The vertical singlet–triplet gap of 2-nitroaniline, by partitioning

2-Nitroaniline, C₆H₆N₂O₂, has the SMILES Nc1ccccc1[N+](=O)[O-], whose order numbers its heavy atoms. It is held planar, with these (y, z) in Å: N1 (2.11, −0.62), C2 (0.89, −0.03), C3 (0.80, 1.39), C4 (−0.42, 2.03), C5 (−1.63, 1.31), C6 (−1.57, −0.07), C7 (−0.34, −0.75), N8 (−0.38, −2.20), O9 (−1.48, −2.76), O10 (0.69, −2.83), H on N1 (2.17, −1.63), H on N1 (2.95, −0.05). The other hydrogens lie on the outer bisectors, with C–H = 1.09 Å. Ĥ is the Coulomb Hamiltonian of 8 of its 12 valence π electrons (64 electrons in all are frozen) in 8 orbitals: π₃² π₄² π₅² π₆² of Hartree–Fock (RHF) in 6-31G, and the 4 virtual π combinations closest to the STO-3G space. Its rounded integrals define a finite-basis problem, not the continuum one. Energies are in mEh, with totals counted from E(RHF) = −488.988 Eh. The Fock levels are π₃ −474 (36% on N1), π₄ −441 (48% on O10), π₅ −380 (30% on C7), π₆ −316 (27% on C5), π₇ 91 (32% on N8), π₈ 217 (30% on C6), π₉ 227 (27% on C4) and π₁₀ 428. Percentages are uncertified weights of orbitals on atoms and, below, of vectors in excitations i → a of the RHF determinant (only the largest are listed). The active orbitals are then relaxed to minimize the mean energy of the two states below (CASSCF), and keep their names.

Bound G = E(triplet) − E(singlet) between the lowest states of each spin in these orbitals (labels in Cs), from growing sets of perturbatively selected configurations. Bounds are rounded outwards. Widths are taken from the printed bounds; other table entries, intermediate steps and diagnostics use unrounded values.

As an exception, the bounds on G come from the printed bounds on the two energies. The Ritz bound U is rounded up.

Each set starts from the heaviest configuration in its spin's lowest state, as found by an untimed diagonalization. The kept configurations give a Ritz bound U, with residual r. Replacing Ĥ's block among the others by anything smaller gives a lower bound, as a small Schur complement. Two choices are a flat floor q, and a scaled diagonal U + κ(D − U), with D each configuration's mean energy. The best q and κ are found from that whole block, and proved by Cholesky factorizations. For small r, the scaled bound is usually about U − e₂/κ, where e₂ = Σr²/(D − U) is the second-order correction.

The singlet (1764 ¹A′ states) starts from RHF's occupations. Its largest second-order terms are 19.4 (π₄² → π₇²), 6.55 (π₅ π₆ → π₈ π₉) and 5.32 (π₆² → π₈²). With a residual norm of 243.75 and q = 96, the flat bound is 50.25 − √(45.75² + 243.75²) ≈ −197.8.
kept | ms | U | ‖r‖ | q | flat bound | e₂ | κ | scaled bound | state that limits κ
1 | 1600 | 4.5 | 244 | 96 | −197.8 | 80.8 | 0.22 | −169.9 | 37% π₆ → π₇
6 | 2100 | −32.2 | 195 | 101 | −174.7 | 44.2 | 0.28 | −140.4 | 28% π₆ → π₇
28 | 1600 | −55.9 | 156 | 168 | −149.3 | 23.8 | 0.33 | −122.6 | 15% π₄ π₅ → π₇²
107 | 2900 | −77.5 | 92.9 | 265 | −109.0 | 6.09 | 0.47 | −92.4 | 7.0% π₄ π₆ → π₇ π₁₀
316 | 1400 | −82.8 | 55.0 | 373 | −90.9 | 1.81 | 0.52 | −86.8 | 5.1% π₄ π₆² → π₇ π₈ π₉
795 | 2800 | −84.69 | 22.4 | 439 | −85.81 | 0.258 | 0.63 | −85.14 | 14% π₄ π₆² → π₇² π₈
With 316 kept, the scaled bound is 1.8 under the uncertified −84.987, and the flat one 5.9. Plain U − e₂ is no bound: with 1 kept it gives −76.3, above that −84.987.

The triplet (2352 ³A′ states) starts from π₄ → π₇. Left outside is a state that is 22% π₅ → π₇, too low for a useful κ. With a residual norm of 241.39 and q = 73, the flat bound is 107.83 − √(34.83² + 241.39²) ≈ −136.1.
kept | ms | U | ‖r‖ | q | flat bound | e₂ | κ | scaled bound | state that limits κ
1 | 5600 | 142.7 | 241 | 73 | −136.1 | – | – | – | 22% π₅ → π₇
7 | 2200 | 99.6 | 210 | 81 | −121.7 | – | – | – | 64% π₆ → π₇
34 | 3400 | 68.3 | 167 | 93 | −103.9 | 29.7 | 0.09 | −74.1 | 61% π₆ → π₈
133 | 3600 | 47.5 | 121 | 95 | −92.9 | 13.6 | 0.15 | −49.9 | 58% π₆ → π₈
399 | 3000 | 35.9 | 73.3 | 121 | −86.8 | 3.99 | 0.27 | −11.8 | 61% π₆ → π₈
1058 | 6100 | 31.8 | 29.5 | 450 | 27.0 | 0.522 | 0.56 | 30.6 | 13% π₆² → π₈ π₉
With 399 kept, the scaled bound is 43 under the uncertified 31.147, and the flat one 120. Plain U − e₂ is no bound: with 34 kept it gives 38.6, above that 31.147. Ignoring the signs outside the kept 399, as Gershgorin's discs do, would cut κ from 0.27 to −1.18.

Row by row, with the better lower bound, G lies in [−140.6, 312.6], [−89.5, 240.0], [−18.2, 190.9], [27.6, 139.9], [71.0, 122.7] and [115.29, 116.94]. The last is [3.137, 3.183] eV, with a width of 1.4% of the uncertified |G| = 116.1 mEh. In this space the singlet is lower, as row 4 is the first to show.